Delsarte–Yudin bounds for 120 particles on the sphere S³ with the Riesz repulsion 1/r⁶

N = 120 classical particles lie on the unit sphere in ℝ⁴, and r is the chord between two. The energy E sums 1/r⁶ over all 7140 pairs, and E₀ is its minimum.

Bounds are rounded outwards (lower ones down, upper ones up). Gaps come from the printed bounds.

With t = x·y = 1 − r²/2, a pair has f(t) = 1/(2 − 2t)³. The zonal polynomials of S³ are P₁ = t, P₂ = (4t² − 1)/3, P₃ = 2t³ − t, P₄ = (16t⁴ − 12t² + 1)/5, P₅ = (16t⁵ − 16t³ + 3t)/3, P₆ = (64t⁶ − 80t⁴ + 24t² − 1)/7, P₇ = 16t⁷ − 24t⁵ + 10t³ − t, … By the addition theorem, each structure factor S_k = 1 + (1/60) Σ_pairs P_k(t) is a sum of squares. For h = Σ c_k P_k,
E = 7200 c₀ − 60 h(1) + Σ_pairs (f − h) + 60 Σ_(k≥1) c_k S_k,
so E₀ ≥ 7200 c₀ − 60 h(1) if h ≤ f and c₁, c₂, … ≥ 0.

Where should h touch f? The uniform moments are ⟨t^j⟩ = 0, 1/4, 0, 1/8, 0, 5/64, 0, 7/128, 0, … If S₁ to S_m vanished, a particle's 119 partners would have Σ t^j = 120⟨t^j⟩ − 1 = −1, 29, −1, 14, −1, 67/8, −1, 89/16, −1, … up to j = m. Rule m, the Gauss or Radau quadrature for these sums, puts w partners at each root t of a polynomial. As f's derivatives are nonnegative, its Hermite interpolant there is an h ≤ f. Each has c_k ≥ 0, and proves E₀ ≥ 60 Σ w f. The last column is the rule's own 1 + Σ w P_(m+1)(t), which no real configuration can make negative. The table skips some m, and its entries are calculated from the unrounded t and w.
m | polynomial | t (w) | f(t) | lower bound | S_(m+1)
1 | 119t + 1 | −0.008 (119) | 0.1219 | 870 | −39
2 | (t + 1)(59t − 14) | −1 (23.63), 0.237 (95.37) | 0.01563, 0.2817 | 1634 | −43
3 | 115t² + 3t − 28 | −0.507 (58.94), 0.481 (60.06) | 0.03655, 0.8919 | 3343 | −22
4 | (t + 1)(84t² − 25t − 14) | −1 (8.37), −2/7 (65.78), 7/12 (44.85) | 0.01563, 0.05881, 1.728 | 4890 | −24
6 | (t + 1)(40t³ − 12t² − 15t + 2) | −1 (3.86), −0.549 (38.68), 0.126 (52.25), 0.723 (24.21) | 0.01563, 0.03363, 0.1872, 5.882 | 9214 | −15
7 | 72t⁴ + 8t³ − 51t² − 3t + 4 | −0.815 (15.85), −0.330 (41.81), 0.271 (42.84), 0.763 (18.51) | 0.02091, 0.05312, 0.3220, 9.436 | 11458 | −9.6
9 | 1040t⁵ + 240t⁴ − 944t³ − 144t² + 159t + 9 | −0.874 (9.15), −0.529 (27.77), −0.055 (38.04), 0.427 (30.69), 0.800 (13.35) | 0.01900, 0.03498, 0.1065, 0.6627, 15.69 | 14094 | −4.9
10 | (t + 1)(1200t⁵ − 80t⁴ − 1000t³ + 48t² + 150t − 3) | −1 (1.13), −0.792 (13.75), −0.428 (29.03), 0.020 (35.07), 0.460 (27.54), 0.806 (12.48) | 0.01563, 0.02174, 0.04296, 0.1328, 0.7928, 17.16 | 14537 | −1.9
11 | 232t⁶ + 168t⁵ − 220t⁴ − 140t³ + 45t² + 21t − 1 | −0.936 (3.6), −0.727 (14.88), −0.381 (28.09), 0.044 (33.48), 0.468 (26.64), 0.807 (12.31) | 0.01724, 0.02429, 0.04746, 0.1431, 0.8291, 17.46 | 14616 | 6.4
At m = 12, the rule has a root outside (−1, 1). Rule 11 has S₁₃ = 8.0, S₁₄ = −5.6, S₁₅ = −2.2, S₁₆ = 2.5, S₁₇ = −0.051.

For an explicit h of degree 6, round the nodes to −1, −0.5, −0.5, 0.1, 0.1, 0.7, 0.7 (doubled where h is tangent). Calculated unrounded and shown to 5 decimals, f's divided differences are
order 0: 0.01563, 0.03704, 0.03704, 0.17147, 0.17147, 4.62963, 4.62963
order 1: 0.04282, 0.07407, 0.22405, 0.57156, 7.43027, 46.2963
order 2: 0.0625, 0.24996, 0.57918, 11.43118, 64.77671
order 3: 0.17042, 0.5487, 9.04334, 88.90921
order 4: 0.34389, 7.07887, 66.5549
order 5: 3.96175, 49.56336
order 6: 26.82447
h = 0.01563 + 0.04282(t + 1) + 0.0625(t + 1)(t + 0.5) + 0.17042(t + 1)(t + 0.5)² + 0.34389(t + 1)(t + 0.5)²(t − 0.1) + 3.96175(t + 1)(t + 0.5)²(t − 0.1)² + 26.82447(t + 1)(t + 0.5)²(t − 0.1)²(t − 0.7)
= 0.08667 + 1.01522t − 0.5378t² − 11.38093t³ − 3.25475t⁴ + 33.46867t⁵ + 26.82447t⁶
= 1.64104 + 5.78372 P₁ + 9.08243 P₂ + 11.04387 P₃ + 9.4612 P₄ + 6.27538 P₅ + 2.93393 P₆.
Here f − h = (t + 1)(t + 0.5)²(t − 0.1)²(t − 0.7)² f⁽⁷⁾(ξ)/5040 ≥ 0, h(1) = 46.2216 and E₀ ≥ 9042.

Rule 11 violates S₁₄ ≥ 0. Linear programs go further, with h ≤ f proved in interval arithmetic.
degree | k > 11 held at S_k ≈ 0 | nearest shells t (w) with w ≥ 0.01, uncertified | lower bound | next S_k ≤ −0.002 (k ≤ 32) | seconds
14 | 14 | 0.054 (32.42), 0.47 (26.37), 0.807 (12.28) | 14629.6 | S₁₅ = −6.5 | 0.09
15 | 14, 15 | 0.098 (25.7), 0.475 (25.47), 0.808 (12.2) | 14658.7 | S₁₆ = −4.4 | 0.1
16 | 14, 15, 16 | 0.204 (13.97), 0.485 (23.54), 0.809 (12.1) | 14691.3 | S₁₇ = −2.5 | 0.1
17 | 13, 14, 15, 16, 17 | 0.309 (12), 0.5 (20), 0.809 (12) | 14718.3817 | – | 0.1

The best of 1000 numerical descents has, numerically, the same distances around every particle. Its pairs lie at t = −1 (×60), −0.809 (×720), −1/2 (×1200), −0.309 (×720), 0 (×1800), 0.309 (×720), 1/2 (×1200), 0.809 (×720), where f = 0.01563, 0.02111, 0.03704, 0.05573, 0.1250, 0.3789, 1.000, 17.94 (at the unrounded t). Its verified energy gives 14718.3817 ≤ E₀ ≤ 14718.3820. Relative to the upper bound, the gap is 94% at degree 1, 89% at 2, 77% at 3, 67% at 4, 37% at 6, 22% at 7, 4.2% at 9, 1.2% at 10, 0.70% at 11, 0.60% at 14, 0.41% at 15, 0.18% at 16 and under 10⁻⁵% at 17.

This configuration is thus optimal to the accuracy shown. Numerically it has S₁ = 0, S₂ = 0, S₃ = 0, S₄ = 0, S₅ = 0, S₆ = 0, S₇ = 0, S₈ = 0, S₉ = 0, S₁₀ = 0, S₁₁ = 0, S₁₂ = 9.23, S₁₃ = 0, S₁₄ = 0, S₁₅ = 0, S₁₆ = 0, S₁₇ = 0, S₁₈ = 0, S₁₉ = 0.